A moment bootstrap for the Kondo lattice model on the strained honeycomb lattice at n = 1

Spin-½ electrons move on an infinite two-dimensional lattice with sites A and B in each cell. Each site i also has a localized spin ½, labelled i′. Each cell's bonds, with the far end's cell offset in brackets, are of two types:
  α (zigzag chains): B–A(1,0), B–A(0,1), with t = 1
  β (between chains): A–B, with t = 2
Each site has three bonds.

  H = −Σ_bonds t T_ij + Σ_sites J_K S_i·S_i′,

with T_ij = Σ_σ (c†_iσ c_jσ + h.c.), q_i = n_i − 1 and S_i the spin at i. Here J_K = −2. There is n = 1 electron per site, and e is the ground-state energy per site. Which families of operators raise the lower bound on e most?

Bounds on e are rounded outwards (lower ones down, upper ones up). Gaps and percentages come from the rounded bounds.

For any operators O_a, the matrix ⟨O_a† O_b⟩ is positive semidefinite. The expectation values (moments) of a ground state averaged over the symmetries of H, particle–hole included, obey this. So the least energy of all symmetric moments that do, and that have the given density, is a lower bound, which a sum of squares certifies. Sites are named by position, so B10 is site B of cell (1,0). The equation of motion
  [c↑(A11), H] = −[c↑(B01) + c↑(B10)] − 2 c↑(B11) − (S(A11′)·σ c(A11))↑
suggests which O to try, with σ the Pauli matrices.

Positive density matrices on single bonds, kept throughout, give e ≥ −4.07459. At that optimum the amplitudes g = ⟨c†_i↑ c_j↑⟩ around the unprimed orbital of a site have Σg² = 3 × 0.4926² ≈ 0.728, above Pauli's limit ⟨n↑⟩(1 − ⟨n↑⟩) = 0.500 × 0.500 ≈ 0.250. Operators are taken from windows: those of radius 0 to 3, counted in bonds, around the site A00 hold 1, 4, 10 and 19 sites. Taking as O every c_i and c†_i in the largest window gives −2.66773. That optimum has Σg² = 2 × 0.203² + 0.367² ≈ 0.217. The orbital is empty, spin up, spin down or doubly occupied with probabilities 0.109, 0.391, 0.391 and 0.109, for which Cauchy–Schwarz allows 0.391(√0.109 + √0.109)² ≈ 0.170, so no state has these moments. Adding b_iσ = (2n_i,−σ − 1)c_iσ and S_i′ c_i gives −2.42449. With windows of radius 0, 1, 2 and 3 this bound is −4.07459, −2.55923, −2.46071 and −2.42449.

Upper bounds come from trial states. Uncorrelated sites, filled at random so as to minimize just the on-site terms, have energy −0.5. A Fermi sea among frozen local spins (hardly any net spin) gives e ≤ −2.33630. Separate strips holding 13/15 of the bonds, in matrix-product states of bond dimension 120, give e ≤ −2.30948. A gap is the distance from a lower bound to −2.33630, relative to the energy −0.5 + 2.33630 = 1.83630 gained over the uncorrelated sites.

Each round now tries every remaining family and keeps the best. One-site operators fill the window of radius 2, and the others that of radius 1, which has 3 bonds. Here a pair i, j is a bond; l is two bonds from i. Adjoints and all spin components are included, and an index may be primed. A ground state also has ⟨[H, O]⟩ = 0, which is tried for number-conserving O of low degree whose equation needs no new moments. Each entry is the rise of the rounded lower bound, in percent of the distance 0.08819 from −2.42449 to the upper bound, and 0 stands for anything under 0.05.
family | new moments at first | round 1 | round 2 | round 3 | round 4 | round 5 | round 6
{n_i, n_i², S_i S_i′, S_i, c†_i c_j} | 140 | 0 | 0 | 0.7 | kept | kept | kept
{c_i c_i, c_i c_j} | 15 | 0 | 0 | 0 | 0 | 0 | 0
q_i c_j | 55 | 0.1 | 0.5 | 0.3 | 0.2 | kept | kept
S_i c_j | 159 | 1.7 | kept | kept | kept | kept | kept
c†_i c_j c_j | 54 | 0.1 | 0.5 | 0.2 | 0.2 | 0.4 | kept
S_i S_j | 33 | 0 | 2.4 | kept | kept | kept | kept
{c†_i b_j, b†_i b_j} | 15 | 0 | 0 | 0 | 0.1 | 0 | 0
q_i b_j | 55 | 0.1 | 0.2 | 0.1 | 0.1 | 0.2 | 0
c†_i c_l | 12 | 0 | 0 | 0 | 0 | 0 | 0
c_i c_l | 8 | 0 | 0 | 0 | 0 | 0 | 0
⟨[H, O]⟩ = 0 | 0 | 0 | 0.1 | 0.1 | 0.2 | 0.1 | 0.3
Once S_i c_j is in, the gain from S_i S_j grows from 0% to 2.4%. Once S_i S_j is in, the gain from {n_i, n_i², S_i S_i′, S_i, c†_i c_j} grows from 0% to 0.7%.

In the ladder each row adds to those above it. The last columns are some uncertified means at one optimum. Sums and limits use their unrounded values.
added | moments | largest matrix | seconds for this solve alone | lower bound | gap | S_i·S_i′ | T_ij on α | T_ij on β | Σg² | its Cauchy–Schwarz limit
bonds only | 48 | 10 | <0.1 | −4.07459 | 95% | 0.067 | 1.970 | 1.970 | 0.728 | 0.250
c_i | 61 | 19 | <0.1 | −2.66773 | 18% | 0.194 | 0.813 | 1.467 | 0.217 | 0.170
{b_i, S_i′ c_i} | 151 | 57 | <0.1 | −2.42449 | 4.8% | 0.105 | 0.635 | 1.579 | 0.206 | 0.248
S_i c_j | 310 | 69 | 0.2 | −2.42295 | 4.7% | 0.103 | 0.637 | 1.581 | 0.207 | 0.248
S_i S_j | 336 | 69 | 0.2 | −2.42079 | 4.6% | 0.101 | 0.634 | 1.584 | 0.207 | 0.249
{n_i, n_i², S_i S_i′, S_i, c†_i c_j} | 611 | 69 | 0.4 | −2.42014 | 4.6% | 0.101 | 0.634 | 1.585 | 0.207 | 0.249
q_i c_j | 665 | 75 | 0.3 | −2.41996 | 4.6% | 0.100 | 0.635 | 1.585 | 0.207 | 0.248
c†_i c_j c_j | 721 | 81 | 0.6 | −2.41965 | 4.5% | 0.100 | 0.636 | 1.584 | 0.207 | 0.248
⟨[H, O]⟩ = 0 | 721 | 81 | 0.7 | −2.41940 | 4.5% | 0.099 | 0.631 | 1.590 | 0.208 | 0.248
all the others at once | 893 | 87 | 1 | −2.41933 | 4.5% | 0.099 | 0.631 | 1.590 | 0.208 | 0.248
A spin with three neighbours has Σ_j S_i·S_j ≥ −1.25. In the row 'bonds only', the unprimed orbital of a site holds a spin with probability 0.516, which allows −0.645, yet the sum is −1.118. The later rows respect this to 0.01 on that orbital.

From the bound −2.41940 after round 6, leaving out c_i costs 0.13797; {b_i, S_i′ c_i} costs 0.11395; S_i c_j costs 0.00464; S_i S_j costs 0.00258; {n_i, n_i², S_i S_i′, S_i, c†_i c_j} costs 0.00057; c†_i c_j c_j costs 0.00045; q_i c_j costs 0.00042; ⟨[H, O]⟩ = 0 costs 0.00025.

The gap 0.08303 of the best bound splits among the terms of H by the difference of their uncertified means:
term | coefficient per site | mean in the bound | in the best trial state | part of the gap
S_i·S_i′ | −2 | 0.0992 | 0.0660 | 0.066
T_ij on α bonds | −1 | 0.6313 | 0.5926 | 0.039
T_ij on β bonds | −1 | 1.5896 | 1.6117 | −0.022

Result: −2.41933 ≤ e ≤ −2.33630, a gap of 4.5%.